Two strictly correlated electrons in a double dot

In the continuous plane, the density ρ is a sum of normalized Gaussians ∝ exp(−a|r − R|²) with centres R on the z axis: weight 1 with a = 1 at z = 0 and weight 1 with a = 4 at z = 2.5. At distance d the two electrons repel with 1/d. V is the least mean repulsion of any plan, a joint distribution of their positions with density ρ.

Bounds on V are rounded outwards (lower ones down, upper ones up). Percentages come from the printed numbers.

Let s be the distance from the z axis. Each electron has ⟨z⟩ = 1.25, a variance of 1.875 in z, and ⟨s²⟩ = 0.3125. The mean d² is at most 4(1.875 + 0.3125), which would need a fixed centre of mass. As 1/d is falling and convex in d², V ≥ 0.338, which misses by 9.1% of V (in percentages, the best upper bound below stands for V). Independent electrons would repel by 1.15 (uncertified).

Putting them on opposite sides of the axis keeps ρ and maximizes d² = (z − z′)² + (s + s′)², which leaves a transport problem in the half-plane of (z, s). On a mesh, a plan that pairs cells gives an upper bound. A bilinear Kantorovich potential with u(r) + u(r′) ≤ 1/d everywhere gives V ≥ ∫ρu. Both allow for the curvature of 1/d, at most 2/d³, inside the cells, and for the density beyond the mesh.
cells | V ≥ | V ≤ | gap/V | time
18×6 | 0.3458 | 0.3757 | 8.0% | 0.2 s
30×10 | 0.3662 | 0.3730 | 1.8% | 0.5 s
48×16 | 0.37009 | 0.37208 | 0.54% | 3 s
72×24 | 0.37099 | 0.37179 | 0.22% | 22 s
108×36 | 0.37131 | 0.37166 | 0.094% | 260 s

Moving the dots, with their shapes fixed (72×24 cells):
centres | V ≥ | V ≤
0, 0.625 | 0.7114 | 0.7148
0, 1.25 | 0.5856 | 0.5879
0, 3.75 | 0.2582 | 0.2586

The rest is uncertified, from the finest mesh. For an electron at a given z, the table has the density per unit length, the mean number to its left, its partner's mean position and distance, u on and off the axis, and half the Hartree potential on the axis, which an independent partner would give. Only the potentials' slopes are comparable.
z | per length | number to the left | partner's z | distance | u, s = 0 | u, s = 0.4 | ½v_H
−1 | 0.21 | 0.08 | 2.1 | 3.2 | −0.025 | −0.029 | 0.72
−0.5 | 0.44 | 0.24 | 2.3 | 3.0 | 0.028 | 0.024 | 0.95
0 | 0.56 | 0.50 | 2.5 | 2.7 | 0.092 | 0.086 | 1.09
0.5 | 0.44 | 0.76 | 2.7 | 2.5 | 0.168 | 0.159 | 1.04
1 | 0.21 | 0.92 | 2.9 | 2.3 | 0.261 | 0.245 | 0.92
1.5 | 0.08 | 0.99 | 3.0 | 2.1 | 0.373 | 0.343 | 0.93
2 | 0.43 | 1.08 | −0.7 | 3.1 | 0.357 | 0.344 | 1.42
2.5 | 1.13 | 1.50 | −0.04 | 2.7 | 0.304 | 0.293 | 1.98
3 | 0.42 | 1.92 | 0.8 | 2.3 | 0.231 | 0.218 | 1.32

The plan has a correlation coefficient of −0.74 along the axis and −0.70 across it. Its mean d² is 7.586, against the limit of 8.75, and d has mean 2.733 and spread 0.34. With 0.96 electrons below z = 1.25, both lie on one side of it with probability 0.04; the least possible is 0.04, and independence gives 0.50.